Conserved strings in an Ising model with transverse fields on some sites on a graph of six sites and seven bonds

Each site has a spin ½ with Pauli matrices X, Y, Z, and a string is a product of these. Find the lowest eigenvalue E₀, and the next, of
  (a) H = 2Z₁Z₂ + 2Z₁Z₃ + 2Z₁Z₄ + 2Z₂Z₅ + 2Z₃Z₅ + 2Z₄Z₅ + 2Z₅Z₆ − 3X₂ − X₆
  (b) H = −Z₁Z₂ − Z₁Z₃ − Z₁Z₄ − 4Z₂Z₅ − 4Z₃Z₅ − 4Z₄Z₅ − 2Z₅Z₆ − 4X₃ − 2X₆
  (c) H = −3Z₁Z₂ − 3Z₁Z₃ − 3Z₁Z₄ − 4Z₂Z₅ − 4Z₃Z₅ − 4Z₄Z₅ − 4Z₅Z₆ − X₂

Lower bounds are rounded down. Percentages come from the rounded numbers as printed.

(a) A sum Σ aP of mutually anticommuting strings squares to Σ a², so it is at least −√(Σ a²). Splitting the terms into such groups,
  −3X₂ + 2Z₁Z₂ ≥ −√(9 + 4) = −√13
  −X₆ + 2Z₅Z₆ ≥ −√(1 + 4) = −√5
  2Z₁Z₃ + 2Z₁Z₄ + 2Z₂Z₅ + 2Z₃Z₅ + 2Z₄Z₅ ≥ −10 (term by term)
and E₀ ≥ −10 − √5 − √13 ≥ −15.8417.

The independent strings q₁ = Z₁Z₃, q₂ = Z₁Z₄ and q₃ = Z₁Z₅ commute with each other and with every term, so each can be set to ±1. Since Z₂Z₅ = q₃·Z₁Z₂, Z₁Z₃ = q₁, Z₁Z₄ = q₂, Z₃Z₅ = q₁q₃, Z₄Z₅ = q₂q₃,
  H = 2q₁ + 2q₂ + 2q₁q₃ + 2q₂q₃ + (2 + 2q₃)Z₁Z₂ − 3X₂ + 2Z₅Z₆ − X₆.
Here Z₁Z₂ and X₂ anticommute, and Z₅Z₆ and X₆ anticommute, while the two groups commute. In a sector both groups and their product are traceless, so each gives a square root with either sign.

Each row is a sector. Its lowest level is the constant, if any, minus the length of each vector of coefficients.
q₁ q₂ q₃ | constant | coefficients of Z₁Z₂, X₂ | coefficients of Z₅Z₆, X₆ | lowest level
+ + + | 8 | (4, −3) | (2, −1) | 3 − √5 ≈ 0.764
+ + − | 0 | (0, −3) | (2, −1) | −3 − √5 ≈ −5.236
+ − + | 0 | (4, −3) | (2, −1) | −5 − √5 ≈ −7.236
+ − − | 0 | (0, −3) | (2, −1) | −3 − √5 ≈ −5.236
− + + | 0 | (4, −3) | (2, −1) | −5 − √5 ≈ −7.236
− + − | 0 | (0, −3) | (2, −1) | −3 − √5 ≈ −5.236
− − + | −8 | (4, −3) | (2, −1) | −13 − √5 ≈ −15.236
− − − | 0 | (0, −3) | (2, −1) | −3 − √5 ≈ −5.236

Each choice of the q's and of the roots' signs holds two states. So E₀ = −13 − √5 ≈ −15.2361, with two states. The next level is −13 + √5, from a positive root in the row (− − +), and the gap is 2√5 ≈ 4.4721. The first bound was 4.0% too low.

(b) Grouping the terms,
  −4X₃ − 4Z₃Z₅ ≥ −√(16 + 16) = −4√2
  −2X₆ − 2Z₅Z₆ ≥ −√(4 + 4) = −2√2
  −Z₁Z₂ − Z₁Z₃ − Z₁Z₄ − 4Z₂Z₅ − 4Z₄Z₅ ≥ −11 (term by term)
and E₀ ≥ −11 − 6√2 ≥ −19.4853.

The independent strings q₁ = Z₁Z₂, q₂ = Z₁Z₄ and q₃ = Z₁Z₅ commute with each other and with every term, so each can be set to ±1. Since Z₃Z₅ = q₃·Z₁Z₃, Z₁Z₂ = q₁, Z₁Z₄ = q₂, Z₂Z₅ = q₁q₃, Z₄Z₅ = q₂q₃,
  H = −q₁ − q₂ − 4q₁q₃ − 4q₂q₃ + (−1 − 4q₃)Z₁Z₃ − 4X₃ − 2Z₅Z₆ − 2X₆.
Here Z₁Z₃ and X₃ anticommute, and Z₅Z₆ and X₆ anticommute, while the two groups commute. In a sector both groups and their product are traceless, so each gives a square root with either sign.

q₁ q₂ q₃ | constant | coefficients of Z₁Z₃, X₃ | coefficients of Z₅Z₆, X₆ | lowest level
+ + + | −10 | (−5, −4) | (−2, −2) | −10 − 2√2 − √41 ≈ −19.232
+ + − | 6 | (3, −4) | (−2, −2) | 1 − 2√2 ≈ −1.828
+ − + | 0 | (−5, −4) | (−2, −2) | −2√2 − √41 ≈ −9.232
+ − − | 0 | (3, −4) | (−2, −2) | −5 − 2√2 ≈ −7.828
− + + | 0 | (−5, −4) | (−2, −2) | −2√2 − √41 ≈ −9.232
− + − | 0 | (3, −4) | (−2, −2) | −5 − 2√2 ≈ −7.828
− − + | 10 | (−5, −4) | (−2, −2) | 10 − 2√2 − √41 ≈ 0.768
− − − | −6 | (3, −4) | (−2, −2) | −11 − 2√2 ≈ −13.828

Each choice of the q's and of the roots' signs holds two states. So E₀ = −10 − 2√2 − √41 ≈ −19.2316, with two states. The next level is −11 − 2√2, and the gap is −1 + √41 ≈ 5.4031. The first bound was 1.3% too low.

(c) Grouping the terms,
  −X₂ − 4Z₂Z₅ ≥ −√(1 + 16) = −√17
  −3Z₁Z₂ − 3Z₁Z₃ − 3Z₁Z₄ − 4Z₃Z₅ − 4Z₄Z₅ − 4Z₅Z₆ ≥ −21 (term by term)
and E₀ ≥ −21 − √17 ≥ −25.1232.

The independent strings q₁ = Z₁Z₃, q₂ = Z₁Z₄, q₃ = Z₁Z₅ and q₄ = Z₅Z₆ commute with each other and with every term, so each can be set to ±1. Since Z₂Z₅ = q₃·Z₁Z₂, Z₁Z₃ = q₁, Z₁Z₄ = q₂, Z₃Z₅ = q₁q₃, Z₄Z₅ = q₂q₃, Z₅Z₆ = q₄,
  H = −3q₁ − 3q₂ − 4q₁q₃ − 4q₂q₃ − 4q₄ + (−3 − 4q₃)Z₁Z₂ − X₂.
Here Z₁Z₂ and X₂ anticommute. In a sector their sum is traceless, and gives a square root with either sign.

q₁ q₂ q₃ q₄ | constant | coefficients of Z₁Z₂, X₂ | lowest level
+ + + + | −18 | (−7, −1) | −18 − 5√2 ≈ −25.071
+ + + − | −10 | (−7, −1) | −10 − 5√2 ≈ −17.071
+ + − + | −2 | (1, −1) | −2 − √2 ≈ −3.414
+ + − − | 6 | (1, −1) | 6 − √2 ≈ 4.586
+ − + + | −4 | (−7, −1) | −4 − 5√2 ≈ −11.071
+ − + − | 4 | (−7, −1) | 4 − 5√2 ≈ −3.071
+ − − + | −4 | (1, −1) | −4 − √2 ≈ −5.414
+ − − − | 4 | (1, −1) | 4 − √2 ≈ 2.586
− + + + | −4 | (−7, −1) | −4 − 5√2 ≈ −11.071
− + + − | 4 | (−7, −1) | 4 − 5√2 ≈ −3.071
− + − + | −4 | (1, −1) | −4 − √2 ≈ −5.414
− + − − | 4 | (1, −1) | 4 − √2 ≈ 2.586
− − + + | 10 | (−7, −1) | 10 − 5√2 ≈ 2.929
− − + − | 18 | (−7, −1) | 18 − 5√2 ≈ 10.929
− − − + | −6 | (1, −1) | −6 − √2 ≈ −7.414
− − − − | 2 | (1, −1) | 2 − √2 ≈ 0.586

Each choice of the q's and of the roots' signs holds two states. So E₀ = −18 − 5√2 ≈ −25.0711, with two states. The next level is −10 − 5√2, and the gap is 8. The first bound was 0.21% too low.